The Hartree–Fock weight in HOAs, from energy moments

HOAs lies in the yz plane, with z pointing from O to As and H on the +y side. It has O–H = 0.97 Å, O–As = 1.78 Å and ∠HOAs = 110°. Ĥ is the Coulomb Hamiltonian of 12 electrons (30 more are frozen) in 9 orbitals: 12a′² 13a′² 14a′² 5a″² 15a′² 16a′² of Hartree–Fock (RHF) in cc-pVDZ, and the 3 virtual combinations closest to the STO-3G space. Its rounded integrals define a finite-basis problem, not the continuum one. Energies are in mEh, with totals counted from E(RHF) = −2309.549 Eh. The Fock levels are 12a′ −1344 (76% on O), 13a′ −768 (52% on As), 14a′ −636 (66% on O), 5a″ −522 (91% on O), 15a′ −501, 16a′ −279 (95% on As), 6a″ 63 (91% on As), 17a′ 304 (68% on As) and 18a′ 567 (59% on H). Percentages are uncertified weights of orbitals on atoms and, below, of vectors in excitations i → a of the RHF determinant (only the largest are listed).

ψ is the lowest of 1316 ¹A′ states (in Cs), with energy E₀. Bound w = |⟨Φ|ψ⟩|², for the RHF determinant Φ, from its Lanczos coefficients a_k (diagonal) and b_k, which encode its energy moments, and a sharp floor under the second level. Bounds are rounded outwards. Widths are taken from the printed bounds; other table entries, intermediate steps and diagnostics use unrounded values.

As exceptions, (V/D)², the share of the variance and the share of the slack come from the printed numbers.

The second ¹A′ level (94% 16a′² → 6a″²), rounded down, is β = 44. A verified Cholesky factorization of Ĥ − β plus a rank-one term proves that only ψ lies below it (this step needs the whole matrix, and is not timed below). So w is Φ's whole weight below 44. These are the heaviest excitations in ψ, each with the norm V and mean energy D of its part of ĤΦ, and the first-order weight (V/D)² (all uncertified):
excitation | coupling V | energy D | (V/D)² | weight in ψ
5a″ 15a′ → 6a″ 17a′ | 101 | 991 | 0.010 | 0.0097
16a′² → 6a″² | 22 | 108 | 0.041 | 0.0087
5a″ → 6a″ | 0 | – | 0 | 0.0081
15a′² → 17a′² | 94 | 1017 | 0.0085 | 0.0055
5a″² → 6a″² | 55 | 1098 | 0.0025 | 0.0035

Their V² make up 19% of the variance, b₁² = 342.36². With a₁ = 0, Cantelli's inequality gives w ≥ 44²/(44² + 342.36²) ≈ 0.016. Next, a₂ = 1890.57, so the Ritz values are 945.285 ∓ √(945.285² + 342.36²) = −60.09 and 1950.66. As E₀ is below the first, averaging (Ĥ − 1950.66)² in Φ gives w ≤ (342.36² + 1950.66²)/2010.75² ≈ 0.971 (Gauss). For the other side, the pivots of the Lanczos matrix minus β start from d₁ = −44, with d₂ = 1890.57 − 44 + 342.36²/44 = 4510.4. Closing the chain with a* = β + b₂²/d₂ = 44 + 853.20²/4510.4 = 205.4 makes β an eigenvalue, with the levels −238.8, 44 and 2290.8 (Gauss–Radau) and the lowest eigenvector (1, −0.6976, 1.3399). No spectrum with these moments has less weight below β (Chebyshev–Markov–Stieltjes), so w ≥ 1/(1 + 0.6976² + 1.3399²) ≈ 0.304.

Repeating this for 10 steps (11 ms to find a_k and b_k), the lowest levels also enclose E₀ (Lehmann, Ritz). The last column uses the uncertified w = 0.93146:
k | a_k | b_k | d_k | a* | E₀ ≥ | E₀ ≤ | w ≥ | w ≤ | width/(1 − w)
1 | 0 | 342 | −44 | −2620 | −2663.9 | 0 | 0.016 | 1 | 14
2 | 1891 | 853 | 4510 | 205 | −238.9 | −60.0 | 0.304 | 0.971 | 9.7
3 | 2815 | 1571 | 2609 | 990 | −119.3 | −68.6 | 0.605 | 0.959 | 5.2
4 | 3646 | 1859 | 2655 | 1345 | −91.0 | −71.7 | 0.774 | 0.952 | 2.6
5 | 4087 | 2014 | 2742 | 1523 | −81.4 | −73.0 | 0.857 | 0.947 | 1.3
6 | 3882 | 1917 | 2359 | 1602 | −77.8 | −73.7 | 0.894 | 0.944 | 0.73
7 | 3603 | 1928 | 2001 | 1902 | −76.5 | −74.1 | 0.909 | 0.941 | 0.47
8 | 3828 | 1944 | 1926 | 2005 | −75.9 | −74.4 | 0.917 | 0.939 | 0.32
9 | 4120 | 1811 | 2115 | 1595 | −75.51 | −74.72 | 0.922 | 0.936 | 0.20
10 | 3740 | 1750 | 2145 | 1473 | −75.27 | −74.83 | 0.9265 | 0.9346 | 0.12

At k = 3, 92% of the slack is in the lower bound, whose spectrum puts 0.36 at 44. The true second level has 0.0058, and the heaviest excited levels have 0.0058 at 44 (94% 16a′² → 6a″²), 0.0041 at 182 (55% 16a′ → 17a′) and 0.0082 at 196 (50% 5a″ → 6a″), uncertified. Lowering β to −16 or −51 would leave w ≥ 0.256 or 0.027. Knowing E₀ = −75.01 would give Eckart's w ≥ 44/119.01 ≈ 0.369, and Gordon's w ≤ 1/(1 + (75.01/342.36)²) ≈ 0.955, and then [0.836, 0.945] at k = 2, [0.896, 0.941] at k = 3 and [0.915, 0.938] at k = 4.

Varying ∠HOAs, with new orbitals each time:
∠HOAs | b₁ | a₂ | b₂ | β | w ≥ (Cantelli) | w at k = 2 | w later | heaviest excitation
90° | 350 | 1885 | 866 | 40 | 0.012 | [0.282, 0.969] | [0.9264, 0.9299] at k = 12 | 1.1% 5a″ 15a′ → 6a″ 17a′
110° | 342 | 1891 | 853 | 44 | 0.016 | [0.304, 0.971] | [0.9300, 0.9333] at k = 12 | 0.97% 5a″ 15a′ → 6a″ 17a′
120° | 338 | 1894 | 852 | 43 | 0.015 | [0.301, 0.971] | [0.9306, 0.9341] at k = 12 | 0.91% 5a″ 15a′ → 6a″ 17a′
140° | 329 | 1903 | 851 | 37 | 0.012 | [0.275, 0.973] | [0.9313, 0.9357] at k = 12 | 1.0% 16a′² → 6a″²
160° | 319 | 1915 | 845 | 29 | 0.008 | [0.239, 0.975] | [0.9334, 0.9373] at k = 13 | 1.2% 16a′² → 6a″²